Is there a gap in a chain of 4 species with biased exchange?

Each site of an infinite chain has the states |0⟩, |1⟩, |2⟩, |3⟩, and H = Σhᵢ, where hᵢ acts on 2 consecutive sites as 3P₁ + 3P₂ + 3P₃ + 3P₄ + P₅ + P₆, with orthogonal projectors on
P₁: |01⟩ − 4|10⟩
P₂: 2|02⟩ − 3|20⟩
P₃: 2|03⟩ − 3|30⟩
P₄: |12⟩ − 2|21⟩
P₅: |13⟩ − 4|31⟩
P₆: |23⟩ − 2|32⟩
Bound Δ, the infimum of the positive spectrum over all finite defects and domain walls between zero-energy states.

All bounds are rounded outwards (lower ones down, upper ones up). The percentage width comes from the printed bounds, as does the percentage after “at least”, which is rounded down.

The moves conserve the counts N(1), N(2) and N(3). Up to period 3, the repeating patterns on which no term acts are 0, 1, 2 and 3.

Upper bounds. H maps a finite defect in such patterns only to other shapes and positions of it, and any positive level among these is at least Δ (z is the Bloch phase per step, tried at ±1). A search of hundreds of defects for low levels gave these examples:
- …000 1 000… only hops, in steps of 1. On it 17H = 51 − 12z − 12z⁻¹. At z = 1 this is 27/17.
- …000 2 000… only hops, in steps of 1. On it 13H = 39 − 18z − 18z⁻¹. At z = 1 this is 3/13.
- …222 3 222… only hops, in steps of 1. On it 5H = 5 − 2z − 2z⁻¹. At z = 1 this is 1/5.

On 3 sites, h₁+h₂ splits the strings on which it acts into connected classes. Those with the lowest nonzero levels are:
013 031 103 130 301 310: [[52,−52,−156,0,0,0], [−52,412,0,0,−306,0], [−156,0,828,−306,0,0], [0,0,−306,472,0,−52], [0,−306,0,0,498,−156], [0,0,0,−52,−156,832]]/221, eigenvalues 0, 0.639, 1.41, 3.10, 4.19, …
023 032 203 230 302 320: [[73,−26,−90,0,0,0], [−26,112,0,0,−90,0], [−90,0,195,−90,0,0], [0,0,−90,148,0,−26], [0,−90,0,0,195,−90], [0,0,0,−26,−90,187]]/65, characteristic polynomial x(13x − 21)(13x − 57)(169x³ − 1352x² + 2887x − 1380), eigenvalues 0, 0.671, 21/13, 2.54, 57/13, …
113 131 311 (and 1 more with this spectrum): [[1,−4,0], [−4,17,−4], [0,−4,16]]/17, eigenvalues 0, 13/17, 21/17
123 132 213 231 312 321: [[68,−34,−102,0,0,0], [−34,73,0,0,−20,0], [−102,0,209,−20,0,0], [0,0,−20,97,0,−34], [0,−20,0,0,131,−102], [0,0,0,−34,−102,272]]/85, eigenvalues 0, 0.734, 0.967, 1.29, 3.12, …
223 232 322 (and 1 more with this spectrum): [[1,−2,0], [−2,5,−2], [0,−2,4]]/5, eigenvalues 0, 3/5, 7/5

A short certificate, checked exactly, is M = {h₁,h₂} + ΣᵢΣ_P aᵢ(P) g(P) Pᵢ ≥ 0, where h = Σg(P) P:
projector | g | a₁, a₂ | g − Σa
P₁ | 3 | 2.4, 0.42 | 0.18
P₂ | 3 | 1.65, 1.17 | 0.18
P₃ | 3 | 1.6, 1.22 | 0.18
P₄ | 3 | 1.2, 1.62 | 0.18
P₅ | 1 | 0.2, 0.62 | 0.18
P₆ | 1 | 0.35, 0.47 | 0.18
The anticommutators have total weight 1 at distance 1, as in H², and farther terms commute and have products ≥ 0. So the translates of M add up to at most H² − 0.18H, and Δ ≥ 0.18.

Lower bounds. Let εₘ be the least nonzero level of m consecutive terms with open ends. Terms more than 1 apart commute, so their products are ≥ 0, and ‖h‖ ≤ 3. Squaring the block and adding its translates, as Knabe did, then gives Δ ≥ (mεₘ − 3)/(m − 1), which no length below makes positive. More flexibly, a semidefinite program makes Σᵢⱼhᵢhⱼ/(m − |i − j|) − γΣhᵢ/m + Y⊗1 − 1⊗Y ≥ 0 on the block, where Y acts on the excited states of m − 1 terms, within each class of strings that they connect. Over all translates Y cancels and only distant products are missing, so H² ≥ γH and Δ ≥ γ.
m | largest matrix | εₘ ≥ | in the class of | unknowns in Y | γ | seconds
2 | 6 | 3/5 | 223 | 6 | 0.1937 | 0.04
3 | 24 | 0.4343 | 2223 | 96 | 0.1937 | 0.1
4 | 60 | 0.3527 | 22223 | 1230 | 0.1937 | 0.8
5 | 180 | 0.3027 | 022223 | – | not run | 0.2

What mattered at m = 4. Each version of that inequality is limited by a worst block state (uncertified), whose products at distance 0, 1, … add up to about the best γ, in units of its energy. With Y = 0 it has 18, 39, 32, 11% of its energy on successive terms, whereas Y forces equal shares.
version | % of its energy in the leading parts of h | products by distance | γ
Y = 0 | P₃: 80, P₁: 20, the rest: <1 | 2.993, −3.114, 0.0003, ≈0 | none
no products beyond distance 1 | P₆: 82, P₃: 15, P₂: 3 | 1.361, −1.167 | 0.1937
full | P₆: 82, P₃: 16, P₂: 2 | 1.361, −1.167, ≈0, ≈0 | 0.1937

So 0.1937 ≤ Δ ≤ 1/5, a width of 3.2% of the upper bound. The level ε₅ exceeds Δ by at least 51%.